What does it cost to align the spins of Fr⁸⁺?

The francium ion Fr⁸⁺ has 79 electrons and a fixed nucleus, with H = Σᵢ(−½∇ᵢ² − 87/rᵢ) + W (continuum, nonrelativistic, atomic units), where W sums 1/rᵢⱼ over 3081 pairs. Bound the lowest energy E(S) at total spin S = 1/2, 13/2, 25/2, 37/2, 47/2, 59/2, 69/2, 77/2 and 79/2, and compare it with the ground state's, E₀.

Bounds, including those on the percentage cost of full polarization, are rounded outwards (lower ones down, upper ones up). Gaps and percentages come from the printed numbers.

The Hartree–Fock determinant [Xe] 4f¹⁴ 5d¹⁰ 6s ²S gives E₀ ≤ −22462. A multiplet of spin S or more has a component with 79/2 + S electrons up and 79/2 − S down, which fill levels separately. Without W, shell n holds n² of each at −3784.5/n²:

S | up, by shell | down, by shell | Σ 1/(2n²) | E(S) ≥
1/2 | 1 + 4 + 9 + 16 + 10 | 1 + 4 + 9 + 16 + 9 | 219/50 | −33153
13/2 | 1 + 4 + 9 + 16 + 16 | 1 + 4 + 9 + 16 + 3 | 219/50 | −33153
25/2 | 1 + 4 + 9 + 16 + 22 | 1 + 4 + 9 + 13 | 3477/800 | −32897
37/2 | 1 + 4 + 9 + 16 + 25 + 3 | 1 + 4 + 9 + 7 | 409/96 | −32248
47/2 | 1 + 4 + 9 + 16 + 25 + 8 | 1 + 4 + 9 + 2 | 601/144 | −31591
59/2 | 1 + 4 + 9 + 16 + 25 + 14 | 1 + 4 + 5 | 143/36 | −30066
69/2 | 1 + 4 + 9 + 16 + 25 + 19 | 1 + 4 | 271/72 | −28489
77/2 | 1 + 4 + 9 + 16 + 25 + 23 | 1 | 239/72 | −25125
79/2 | 1 + 4 + 9 + 16 + 25 + 24 | 0 | 17/6 | −21446

This already excludes S = 79/2 for the ground state. Smearing the 79 electrons to Gaussians of width s lowers their repulsion, and their difference from a screening charge (charges q shaped like exp(−r²/a²)) has a positive Coulomb energy. Dropping that square gives Onsager's inequality W ≥ Σᵢu(rᵢ) − D, with u(r) = maxₛ[Σq erf(r/√(a² + s²))/r − 1/(√(2π)s)] and D = ΣΣqq′/√(π(a² + a′²)). That leaves independent electrons, whose lowest levels we add up. In −½∇² − 87/r + u with no condition on the spin, (q, a) = (3.6, 0.024), (14.5, 0.087), (34.2, 0.27), (26.1, 0.73) gives D ≤ 8437.89 and, per electron, the lower bounds 1s² −3319.42, 2s² −576.55, 2p⁶ −558.54, 3s² −146.80, 3p⁶ −137.72, 3d¹⁰ −120.31, 4s² −39.07, 4p⁶ −34.88, 4d¹⁰ −26.97, 4f¹⁴ −16.08, 5s² −11.32, 5p⁶ −9.73, 5d¹⁰ −6.95, 6s −4.64, so E₀ ≥ −14403.60 − 8437.89 ≥ −22842.

Refitting the screening for each S, and taking a determinant of that spin, brackets each excitation energy:

S | determinant | E(S) ≤ | E(S) ≥ | E(S) − E₀
1/2 | [Xe] 4f¹⁴ 5d¹⁰ 6s | −22462 | −22842 | 0 to 380
13/2 | [Kr] 4d¹⁰ 4f¹⁴ 5s² 5p⁵ 5d⁵ 5f³ 6s 6p³ | −22443 | −22820 | 0 to 399
25/2 | [Kr] 4d¹⁰ 4f¹¹ 5s 5p³ 5d⁵ 5f⁷ 6s 6p³ 6d² | −22385 | −22754 | 0 to 457
37/2 | [Kr] 4d⁸ 4f⁷ 5s 5p³ 5d⁵ 5f⁷ 5g³ 6s 6p³ 6d⁵ | −22257 | −22612 | 0 to 585
47/2 | [Ar] 3d¹⁰ 4s² 4p⁴ 4d⁵ 4f⁷ 5s 5p³ 5d⁵ 5f⁷ 5g⁸ 6s 6p³ 6d⁵ | −22079 | −22420 | 42 to 763
59/2 | [Ar] 3d⁶ 4s 4p³ 4d⁵ 4f⁷ 5s 5p³ 5d⁵ 5f⁷ 5g⁹ 6s 6p³ 6d⁵ 6f⁵ | −21439 | −21749 | 713 to 1403
69/2 | [Ne] 3s 3p³ 3d⁵ 4s 4p³ 4d⁵ 4f⁷ 5s 5p³ 5d⁵ 5f⁷ 5g⁹ 6s 6p³ 6d⁵ 6f⁷ 7s 7p² | −20616 | −20889 | 1573 to 2226
77/2 | 1s² 2s 2p³ 3s 3p³ 3d⁵ 4s 4p³ 4d⁵ 4f⁷ 5s 5p³ 5d⁵ 5f⁷ 5g⁹ 6s 6p³ 6d⁵ 6f⁷ 7s 7p³ 7d³ | −18111 | −18323 | 4139 to 4731
79/2 | 1s 2s 2p³ 3s 3p³ 3d⁵ 4s 4p³ 4d⁵ 4f⁷ 5s 5p³ 5d⁵ 5f⁷ 5g⁹ 6s 6p³ 6d⁵ 6f⁷ 7s 7p³ 7d⁴ | −14682 | −14861 | 7601 to 8160

Here are the certificates for four of these rows. For S = 37/2, (q, a) = (3.9, 0.025), (15.3, 0.092), (29.9, 0.27), (29, 0.9) and D ≤ 7689.17 (the unrounded sum of self-energies near 243, 1015, 1321, 373 and cross terms near 706, 485, 142, 1810, 553, 1041). For S = 47/2, (q, a) = (3.7, 0.024), (14.7, 0.089), (25.7, 0.25), (33.8, 0.83) and D ≤ 7471.06 (the unrounded sum of self-energies near 228, 969, 1054, 549 and cross terms near 666, 427, 170, 1606, 672, 1131). For S = 69/2, (q, a) = (3.6, 0.024), (12.3, 0.086), (27.5, 0.31), (34.4, 0.94) and D ≤ 6230.84 (the unrounded sum of self-energies near 215, 702, 973, 502 and cross terms near 560, 359, 149, 1186, 506, 1078). For S = 79/2, (q, a) = (3.7, 0.038), (14.2, 0.14), (32.9, 0.41), (27.7, 1.2) and D ≤ 5260.27 (the unrounded sum of self-energies near 144, 575, 1053, 255 and cross terms near 409, 334, 96.3, 1217, 367, 811). Lower bounds on the filled levels:

subshell | S = 37/2 | S = 47/2 | S = 69/2 | S = 79/2
1s | 1↑ 1↓ −3333.86 | 1↑ 1↓ −3338.56 | 1↑ 1↓ −3387.07 | 1↑ −3484.19
2s | 1↑ 1↓ −590.74 | 1↑ 1↓ −596.05 | 1↑ 1↓ −637.56 | 1↑ −687.47
2p | 3↑ 3↓ −572.77 | 3↑ 3↓ −578.14 | 3↑ 3↓ −621.24 | 3↑ −678.28
3s | 1↑ 1↓ −160.00 | 1↑ 1↓ −164.70 | 1↑ −191.93 | 1↑ −212.77
3p | 3↑ 3↓ −150.99 | 3↑ 3↓ −155.78 | 3↑ −184.24 | 3↑ −207.27
3d | 5↑ 5↓ −133.80 | 5↑ 5↓ −138.77 | 5↑ −170.27 | 5↑ −196.55
4s | 1↑ 1↓ −49.16 | 1↑ 1↓ −52.05 | 1↑ −65.24 | 1↑ −74.31
4p | 3↑ 3↓ −44.99 | 3↑ 1↓ −47.91 | 3↑ −61.46 | 3↑ −71.15
4d | 5↑ 3↓ −37.19 | 5↑ −40.20 | 5↑ −54.64 | 5↑ −64.98
4f | 7↑ −26.68 | 7↑ −29.97 | 7↑ −45.95 | 7↑ −56.01
5s | 1↑ −16.28 | 1↑ −17.12 | 1↑ −22.85 | 1↑ −26.71
5p | 3↑ −14.48 | 3↑ −15.29 | 3↑ −21.00 | 3↑ −25.00
5d | 5↑ −11.22 | 5↑ −11.97 | 5↑ −17.65 | 5↑ −21.69
5f | 7↑ −7.17 | 7↑ −7.82 | 7↑ −13.28 | 7↑ −16.97
5g | 3↑ −3.31 | 8↑ −3.70 | 9↑ −8.01 | 9↑ −11.07
6s | 1↑ −6.11 | 1↑ −6.32 | 1↑ −8.29 | 1↑ −10.02
6p | 3↑ −5.42 | 3↑ −5.62 | 3↑ −7.47 | 3↑ −9.18
6d | 5↑ −4.25 | 5↑ −4.43 | 5↑ −6.02 | 5↑ −7.61
6f | empty | empty | 7↑ −4.26 | 7↑ −5.49
7s | empty | empty | 1↑ −3.91 | 1↑ −4.29
7p | empty | empty | 2↑ −3.58 | 3↑ −3.93
7d | empty | empty | empty | 4↑ −3.28

So E(37/2) ≥ −14921.86 − 7689.17 ≥ −22612, E(47/2) ≥ −14948.88 − 7471.06 ≥ −22420, E(69/2) ≥ −14658.01 − 6230.84 ≥ −20889 and E(79/2) ≥ −9600.38 − 5260.27 ≥ −14861. As −22420 > −22462, every ground state of Fr⁸⁺ has S ≤ 45/2. S = 37/2 is not excluded: its determinant is 205 above the best one, but its gap is 355. Between neighbouring rows the bounds prove E(47/2) < E(59/2), E(59/2) < E(69/2), E(69/2) < E(77/2) and E(77/2) < E(79/2).

Each gap, split by evaluating the steps in the determinant, against its exchange energy X (uncertified):

S | gap | smearing loss | dropped square | the rest | X | gap/X
1/2 | 380 | 165 | 212 | 3 | 392 | 0.97
13/2 | 377 | 163 | 211 | 3 | 390 | 0.97
25/2 | 369 | 159 | 206 | 4 | 388 | 0.95
37/2 | 355 | 153 | 198 | 4 | 381 | 0.93
47/2 | 341 | 145 | 193 | 3 | 379 | 0.90
59/2 | 310 | 131 | 177 | 2 | 366 | 0.85
69/2 | 273 | 113 | 157 | 3 | 357 | 0.76
77/2 | 212 | 85 | 125 | 2 | 330 | 0.64
79/2 | 179 | 65 | 111 | 3 | 308 | 0.58

From S = 1/2 to 79/2 the antiparallel pairs, which no Fermi hole keeps apart, go from 1560 to 0, and the smearing loss from 42% to 21% of X. Full polarization costs between 33.8% and 35.8% of the total binding energy.